The monomer–dimer gas on a three-dimensional net with coordination 2, 3, 4 and 5

The infinite net has sites A, B, C and D in each cell (r₁,r₂,r₃). The bonds are A–B, A–D(0,−1,0), B–B(0,0,1), B–C(1,0,0), B–D, C–C(0,0,1), C–D and their translates, where a bare letter means cell 0. Dimers cover bonds, no two sharing a site, with activity z = 1. Bound the pressure p = lim (ln Z)/N per site.

Bounds are rounded outwards (lower ones down, upper ones up). Gaps and percentages come from the printed numbers.

By Heilmann–Lieb the matching polynomial's roots are real, with squares x ≤ 4(5 − 1) = 16. So p is the mean of g(x) = ½ ln(1 + x), whose derivatives alternate in sign. By Godsil, ⟨xᵏ⟩ counts closed walks of length 2k on the tree of self-avoiding paths.

From A, the paths of 1, 2, … steps number 2, 6, 20, 54, 140, and the closed walks of 2, 4, … steps 2, 2² + 4 + 2 = 10, 2³ + 2×2×6 + 4² + 2² + 20 = 72, then 612 and 5656.
From B, the paths of 1, 2, … steps number 5, 14, 34, 88, 246, and the closed walks of 2, 4, … steps 5, 5² + 1 + 2×4 + 3 + 2 = 39, 5³ + 2×5×14 + 1² + 2×4² + 3² + 2² + 34 = 345, then 3247 and 31711.
From C, the paths of 1, 2, … steps number 4, 12, 34, 88, 230, and the closed walks of 2, 4, … steps 4, 4² + 4 + 2×3 + 2 = 28, 4³ + 2×4×12 + 4² + 2×3² + 2² + 34 = 232, then 2094 and 19896.
From D, the paths of 1, 2, … steps number 3, 8, 26, 72, 178, and the closed walks of 2, 4, … steps 3, 3² + 1 + 4 + 3 = 17, 3³ + 2×3×8 + 1² + 4² + 3² + 26 = 127, then 1093 and 10161.
With one ring of 4 bonds per cell, the mean first departs from that on the tree of all non-reversing paths at k = 4: 3527/2 − 8×1/4 = 3523/2.

For k = 0, 1, …, the moments mₖ = ⟨xᵏ⟩ begin 1, 7/2, 47/2, 194, 3523/2, 16856, 166651, 1684571. The means of (16 − x)xᵏ begin 25/2, 65/2, 182, 2685/2, 11328, 103045.

A Gauss, Radau or Lobatto rule replaces the spectrum by a few weighted nodes with the same moments up to order K, fixing none, one or both ends of x's range as nodes. The others are the roots of a polynomial that is orthogonal under the weight which vanishes at those ends. The rule integrates a Hermite interpolant of g, whose remainder has one sign, so rules with a node at 0 give lower bounds and the others upper bounds.
K = 1: Lobatto gives (25/32) g(0) + (7/32) g(16), so p ≥ 0.309.
   Gauss gives g(7/2), so p ≤ 0.753.
K = 2: Radau gives (45/94) g(0) + (49/94) g(47/7), so p ≥ 0.532.
   Radau gives (125/134) g(13/5) + (9/134) g(16) ≈ 0.5975 + 0.0951, so p ≤ 0.693.
K = 3: Lobatto gives (375/896) g(0) + (125/224) g(28/5) + (3/128) g(16) ≈ 0 + 0.5265 + 0.0332, so p ≥ 0.559.
   Gauss, from the roots of 15x² − 149x + 169, gives 0.7003 g(1.306) + 0.2997 g(8.627) ≈ 0.293 + 0.339, so p ≤ 0.632.
K = 4: Radau, from the roots of 507x² − 6425x + 15037, gives 0.2969 g(0) + 0.4990 g(3.097) + 0.2041 g(9.575) ≈ 0 + 0.3519 + 0.2407, so p ≥ 0.592.
   Radau, from the roots of 4875x² − 43465x + 42029, gives 0.6520 g(1.104) + 0.34054 g(7.8123) + 0.007508 g(16) ≈ 0.242 + 0.371 + 0.011, so p ≤ 0.624.
K = 5: Lobatto, from the roots of 42029x² − 495300x + 1037559, gives 0.2724 g(0) + 0.49070 g(2.7248) + 0.2346 g(9.060) + 0.002349 g(16) ≈ 0 + 0.3226 + 0.2708 + 0.0033, so p ≥ 0.596.
   Gauss, from the roots of 8928x³ − 138975x² + 521413x − 291065, gives 0.50906 g(0.6741) + 0.33918 g(4.785) + 0.15176 g(10.11) ≈ 0.131 + 0.298 + 0.183, so p ≤ 0.612.
K = 6: Radau, from the roots of 58213x³ − 1071973x² + 5501098x − 6815783, gives 0.2142 g(0) + 0.4263 g(1.822) + 0.2404 g(6.161) + 0.1191 g(10.43) ≈ 0 + 0.2211 + 0.2366 + 0.1451, so p ≥ 0.6028.
   Radau, from the roots of 9043031x³ − 132793575x² + 457053326x − 226085725, gives 0.47721 g(0.59256) + 0.34762 g(4.3157) + 0.17445 g(9.7764) + 0.00072049 g(16) ≈ 0.1110 + 0.2904 + 0.2074 + 0.0010, so p ≤ 0.6098.

Gaps are relative to the last row's midpoint, p ≈ 0.606, and some odd K are skipped.
K | p ≥ | p ≤ | gap/p
6 | 0.6028 | 0.6098 | 1.2%
7 | 0.6036 | 0.6072 | 0.59%
8 | 0.6050 | 0.6068 | 0.30%
10 | 0.60554 | 0.60600 | 0.076%
12 | 0.60568 | 0.60581 | 0.021%
14 | 0.605721 | 0.605754 | 0.0054%
15 | 0.605725 | 0.605743 | 0.0030%
These rules and 15 exact moments took 1 s. The Mayer series begins 7/4 − 47/8 + 97/3 − 3523/16 ≈ −192.0, with growing terms. At K = 8, knowing only x ≤ 32 gives p ≤ 0.6070, and having no ceiling p ≤ 0.6072, which multiply the gap by 1.1 and 1.2.

The covered share of the sites is ρ = ⟨zx/(1 + zx)⟩. Its derivatives in x alternate too, and the rules without the top node are Padé approximants. These are the first few.
ρ ≤ 7z/(2 + 7z) ≤ 0.7778
ρ ≥ 49z/(14 + 94z) ≥ 0.4537
ρ ≤ (105z + 338z²)/(30 + 298z + 338z²) ≤ 0.6652
ρ ≥ (3549z + 21146z²)/(1014 + 12850z + 30074z²) ≥ 0.5620
ρ ≤ (62496z + 553209z² + 582130z³)/(17856 + 277950z + 1042826z² + 582130z³) ≤ 0.6237
K = 15 gives 0.60296 ≤ ρ ≤ 0.60312. The Bethe approximation, which ignores rings, gives p ≈ 0.60558, and that lies 0.024% of p below the lower bound.